An electron in a layer with image forces and an electric field: local-energy bounds

In effective atomic units, H = −½ d²/dz² + 0.25/z − 0.005z acts in the 1D continuum region 0 < z < 10, with ψ = 0 on both walls. The 1/z term is the repulsion from an image charge. The electric force is 0.005, towards the right wall. Bound E, the second level, from both sides.

Bounds, including intermediate ones, are rounded outwards (lower ones down, upper ones up). Gaps and shortfalls come from the printed numbers.

Since 0.25/z − 0.005z ≥ −0.025, and the second level without it is at least 0.1973, E ≥ 0.1723.

Put z = 10x and write ψ = f(x). On 0 < x < 1,
  Hf = [−x f″ + (5 − 10x²)f]/(200x).
The boundary conditions are f(0) = 0 and f(1) = 0. Any such f with one simple node and a bounded local energy e = Hf/f is the second eigenfunction of H − e, with eigenvalue 0, so E lies between the extremes of e. The node is put at x = 14/25. For e to stay finite, f needs f″(0) = 5f′(0), f″(1) = 0 and f″(14/25) = 0.

The simplest choice is f = 419832x + 1049580x² − 5147394x³ + 1199617x⁴ + 5996115x⁵ − 3517750x⁶ = x(1 − x)(14 − 25x)(29988 + 158508x + 20337x² − 140710x³). Then e = (2580876 + 4023105x − 2288630x² − 203370x³ + 1407100x⁴)/(5997600 + 31701600x + 4067400x² − 28142000x³), which is least near x = 0.55 and greatest at x = 0, so 0.210 ≤ E ≤ 0.431.

Degree 8 allows:
  f = x(1 − x)(14 − 25x)(196 + 1036x + 1321x² − 889x³ − 3305x⁴ + 2125x⁵) = 2744x + 6860x² − 17010x³ − 38065x⁴ + 21426x⁵ + 136420x⁶ − 165500x⁷ + 53125x⁸,
  f′ = 2744 + 13720x − 51030x² − 152260x³ + 107130x⁴ + 818520x⁵ − 1158500x⁶ + 425000x⁷,
  f″ = 13720 − 102060x − 456780x² + 428520x³ + 4092600x⁴ − 6951000x⁵ + 2975000x⁶,
  200x·Hf = 136360x² + 344290x³ − 687445x⁴ − 3815370x⁵ + 8013750x⁶ − 4016760x⁷ − 1098575x⁸ + 1655000x⁹ − 531250x¹⁰,
  e = (1948 + 10345x + 15519x² − 29747x³ + 3903x⁴ + 6610x⁵ − 4250x⁶)/(7840 + 41440x + 52840x² − 35560x³ − 132200x⁴ + 85000x⁵).
Expand both polynomials in x^j(1 − x)^(6 − j):
j | numerator | denominator | ratio
0 | 1948 | 7840 | 0.2485
1 | 22033 | 88480 | 0.2490
2 | 96464 | 377640 | 0.2554
3 | 174739 | 747000 | 0.2339
4 | 140446 | 610160 | 0.2302
5 | 50664 | 179520 | 0.2822
6 | 4328 | 19360 | 0.2236
The denominators are positive, so f has no other zero and e is a weighted mean of the ratios. Rows 6 and 5, rounded outwards, prove 0.2235 ≤ E ≤ 0.2823. Subdivision sharpens that to 0.2235 ≤ E ≤ 0.2510, with e least at x = 1.

Degree 10 allows:
  f = x(1 − x)(14 − 25x)(196 + 1036x + 1293x² − 1184x³ − 813x⁴ − 3587x⁵ + 5268x⁶ − 1725x⁷) = 2744x + 6860x² − 17402x³ − 41103x⁴ + 67119x⁵ − 48111x⁶ + 193320x⁷ − 319277x⁸ + 198975x⁹ − 43125x¹⁰,
  f′ = 2744 + 13720x − 52206x² − 164412x³ + 335595x⁴ − 288666x⁵ + 1353240x⁶ − 2554216x⁷ + 1790775x⁸ − 431250x⁹,
  f″ = 13720 − 104412x − 493236x² + 1342380x³ − 1443330x⁴ + 8119440x⁵ − 17879512x⁶ + 14326200x⁷ − 3881250x⁸,
  200x·Hf = 138712x² + 378786x³ − 1616495x⁴ + 1952945x⁵ − 7948965x⁶ + 18174922x⁷ − 15441475x⁸ + 2942925x⁹ + 2977145x¹⁰ − 1989750x¹¹ + 431250x¹²,
  e = (9908 + 54657x + 19102x² + 95107x³ − 336953x⁴ + 189720x⁵ + 27245x⁶ − 52680x⁷ + 17250x⁸)/(39200 + 207200x + 258600x² − 236800x³ − 162600x⁴ − 717400x⁵ + 1053600x⁶ − 345000x⁷).
Expand both polynomials in x^j(1 − x)^(8 − j):
j | numerator | denominator | ratio
0 | 9908 | 39200 | 0.2528
1 | 133921 | 520800 | 0.2571
2 | 679125 | 2806600 | 0.2420
3 | 1912364 | 7861200 | 0.2433
4 | 3031667 | 12528400 | 0.2420
5 | 2642861 | 10883400 | 0.2428
6 | 1237508 | 4885600 | 0.2533
7 | 275168 | 1091200 | 0.2522
8 | 23356 | 96800 | 0.2413
Rows 8 and 1, rounded outwards, prove 0.2412 ≤ E ≤ 0.2572. Subdivision sharpens that to 0.2412 ≤ E ≤ 0.2535, with e least at x = 1.

The next level is Δ ≈ 0.258 higher. Polynomials that share a numerical solution's node, near x = 0.5584, are fitted to flatten e about its energy. Checked exactly, they give:
degree | lower | upper | gap/Δ | seconds
8 | 0.239 | 0.254 | 0.058 | 0.01
10 | 0.24616 | 0.24682 | 0.0026 | 0.02
12 | 0.2464974 | 0.2465069 | 3.7e-5 | 0.04
14 | 0.24650194 | 0.24650251 | 2.2e-6 | 0.04
17 | 0.2465022247 | 0.2465022267 | 7.8e-9 | 0.07

At E ≈ 0.2465 the eigenfunction's series begins x + 2.5x² − 6.13x³ − 13.7x⁴ + 10.5x⁵, and f/2744 begins x + 2.5x² − 6.34x³ − 15.0x⁴ + 24.5x⁵. The printed f of degree 10 has ⟨z⟩ ≈ 4.990, against 5.011 for the eigenfunction (both uncertified). Its bounds are 0.048 Δ apart, while its mean energy is only 2.2e-5 Δ below E (from unrounded values). With the node held at 14/25, the fit of degree 17 gives only 0.2447 ≤ E ≤ 0.2489, a gap of 0.016 Δ. The comparison bound falls short of the best upper bound by 0.29 Δ (potential's minimum).

Local-energy bounds on the same level as the outer wall moves:
outer wall's z | lower | upper
7 | 0.49289 | 0.49290
9 | 0.30398 | 0.30399
10 | 0.24650 | 0.24651
13 | 0.14029 | 0.14030